First hole band in a continuum model of alternately twisted trilayer WSe₂ at 3.7°

Take a moiré period of 5.1 nm and a mass of 0.43 mₑ, rounded so that a wave p = (h, j), in reciprocal vectors 60° apart, costs 179|p|² = 179(h² + hj + j²) meV. Summing over g = (1, 0), (−1, 1), (0, −1), and with illustrative couplings, one valley's holes see −30 Σ cos(g·r + 75°) in layer 1, −60 Σ cos(g·r − 75°) in layer 2 and −30 Σ cos(g·r + 75°) in layer 3. Tunnelling out of layer 2 multiplies by −9 Σ exp(iq·r), over q = (−1/3, −1/3), (2/3, −1/3), (−1/3, 2/3). Bloch vector k has p = k + G + K in layers 1 and 3 and k + G − K in layer 2, with K = (1/3, 1/3). G is any reciprocal vector. With bands E₁(k) ≤ E₂(k) ≤ …, bound the first one's width W and the gap Δ = min E₂ − max E₁, and test whether the band is topological.

Bounds not marked as approximate are rounded outwards (lower ones down, upper ones up), scaled squared distances up and margins down. Percentages and bounds on W and Δ come from the printed numbers.

The potential is at least −127.3 and the tunnelling at most 38.2 in norm, so H ≥ 179|p|² − 165.5. Using that on the waves beyond a cutoff, in the Schur complement, gives a lower matrix to set against Ritz's. At Γ and ±K, combine each wave with its turns by 120°, which takes (1, 0) to (−1, 1), and by 240°, weighted by 1, ωᵐ and ω²ᵐ, with ω = exp(2πi/3). H conserves this rotation index m, and the waves with |p|² ≤ 1/3 give these small matrices:

k | m | layer: diagonal entry | size of coupling | lowest level ≤ | with more waves
Γ | 0 | 1: 179/3 − 30 cos 75° ≈ 51.90; 2: 179/3 − 60 cos 75° ≈ 44.14; 3: 179/3 − 30 cos 75° ≈ 51.90 | 18, 18 | 22.3 | [16.9, 17.0]
Γ | 1 | 1: 179/3 − 30 cos 195° ≈ 88.64; 2: 179/3 − 60 cos 195° ≈ 117.62; 3: 179/3 − 30 cos 195° ≈ 88.64 | 9, 9 | 83.9 | [67.8, 67.9]
Γ | 2 | 1: 179/3 − 30 cos 315° ≈ 38.45; 2: 179/3 − 60 cos 315° ≈ 17.24; 3: 179/3 − 30 cos 315° ≈ 38.45 | 9, 9 | 11.3 | [1.8, 1.9]
K | 0 | 1: 179/3 − 30 cos 75° ≈ 51.902; 2: 0; 3: 179/3 − 30 cos 75° ≈ 51.902 | 9√3, 9√3 | −8.0 | [−29.5, −29.4]
K | 1 | 1: 179/3 − 30 cos 315° ≈ 38.45; 3: 179/3 − 30 cos 315° ≈ 38.45 | 0 | 38.5 | [33.2, 33.3]
K | 2 | 1: 179/3 − 30 cos 195° ≈ 88.64; 3: 179/3 − 30 cos 195° ≈ 88.64 | 0 | 88.7 | [76.9, 77.0]
−K | 0 | 1: 0; 2: 179/3 − 60 cos 75° ≈ 44.14; 3: 0 | 9√3, 9√3 | −9.1 | [−15.8, −15.7]
−K | 1 | 2: 179/3 − 60 cos 315° ≈ 17.24 | – | 17.3 | [3.6, 3.7]
−K | 2 | 2: 179/3 − 60 cos 195° ≈ 117.62 | – | 117.7 | [86.4, 86.5]

In the whole zone |k| ≤ 1/√3, and one lower matrix serves for all levels below 35 if the omitted waves lie higher:

waves | omitted waves at least | upper − lower for E₁ and E₂ at the corners
36 | 179(√(13/3) − 1/√3)² − 165.5 ≈ 240 | up to about 0.85
63 | 179(√(19/3) − 1/√3)² − 165.5 ≈ 508 | up to about 0.046
108 | 179(√(31/3) − 1/√3)² − 165.5 ≈ 1079 | up to about 0.00050

The rotations and a mirror with complex conjugation leave 1/6 of the zone, a triangle with corners Γ = (0, 0), K′ = (2/3, −1/3) and K = (1/3, 1/3) (K′ is equivalent to −K). Cut it into cells, and let μ ≤ E₁ be the lower matrix's least eigenvalue. For any point c, μ − 179|k − c|² is concave in k, so its least value at the corners bounds the whole cell. With rounded entries, four triangles give E₁ ≥ −33.3:

corners | μ there | c | 179 × squared distance to c | least difference
Γ, (1/3, −1/6), (1/6, 1/6) | 1.8, −9.9, −18.6 | (0.2, 0.1) | 12.6, 9.6, 0.6 | −19.5
(1/6, 1/6), (1/3, −1/6), K | −18.6, −9.9, −29.5 | (0.33, 0.19) | 5.6, 22.6, 3.8 | −33.3
(1/3, −1/6), (1/2, 0), K | −9.9, −20.1, −29.5 | (0.33, 0.19) | 22.6, 5.9, 3.8 | −33.3
(1/3, −1/6), K′, (1/2, 0) | −9.9, −15.8, −20.1 | (0.56, −0.12) | 11.5, 6.2, 2.0 | −22.1

From above, freeze each cell's lowest state at its centre. Its energy is convex in k, so the corners prove E₁ ≤ 8.2:

corners | frozen state's energy there
Γ, (1/6, −1/12), (1/6, 1/6) | 8.2, 0.4, −12.6
(1/6, −1/12), (1/3, −1/6), (1/6, 1/6) | −0.5, −4.7, −11.3
(1/6, 1/6), (1/3, −1/6), K | −17.8, 4.7, −25.2
(1/3, −1/6), K′, K | −2.8, 3.1, −11.2

E₂ is bounded from below like E₁, after adding to the lower matrix a large multiple of the projector on the centre's lowest state, which has rank one. Conversely, E₁ ≤ −29.415 at K, E₁ ≥ 1.875 at Γ and E₂ ≤ −6.675 at K′, so Δ ≤ −8.550 and W ≥ 31.290. The slack is the distance to that, as a share of it. Now bisect the worst cell repeatedly, each half keeping its parent's bound if that is better. Here the corner values and distances aren't rounded.

triangles, at most | min E₁ ≥ | max E₁ ≤ | min E₂ ≥ | W ≤ | slack | time
4 | −33.0 | 8.2 | −7.7 | 41.2 | 32% | 0.3 s
16 | −29.43 | 1.97 | −6.68 | 31.40 | 0.35% | 1.2 s
64 | −29.428 | 1.876 | −6.676 | 31.304 | 0.045% | 1.9 s

So 31.290 ≤ W ≤ 31.304 and −8.552 ≤ Δ ≤ −8.550 meV. The bands overlap in energy, so these bounds don't show that band 1 is separate, or decide its Chern number.

As the bias (half of which is added to layer 1, and half taken from the last layer) varies from its 0 meV, these are the lowest state's m and the least margin by which it lies below the next:

bias | Γ | K | −K
0 | 2, by 15 | 0, by 62 | 0, by 9.0
5 | 2, by 15 | 0, by 60 | 0, by 10
15 | 2, by 14 | 0, by 56 | 0, by 16
40 | 2, by 11 | 0, by 44 | 0, by 34
80 | 2, by 8.4 | 0, by 25 | 0, by 53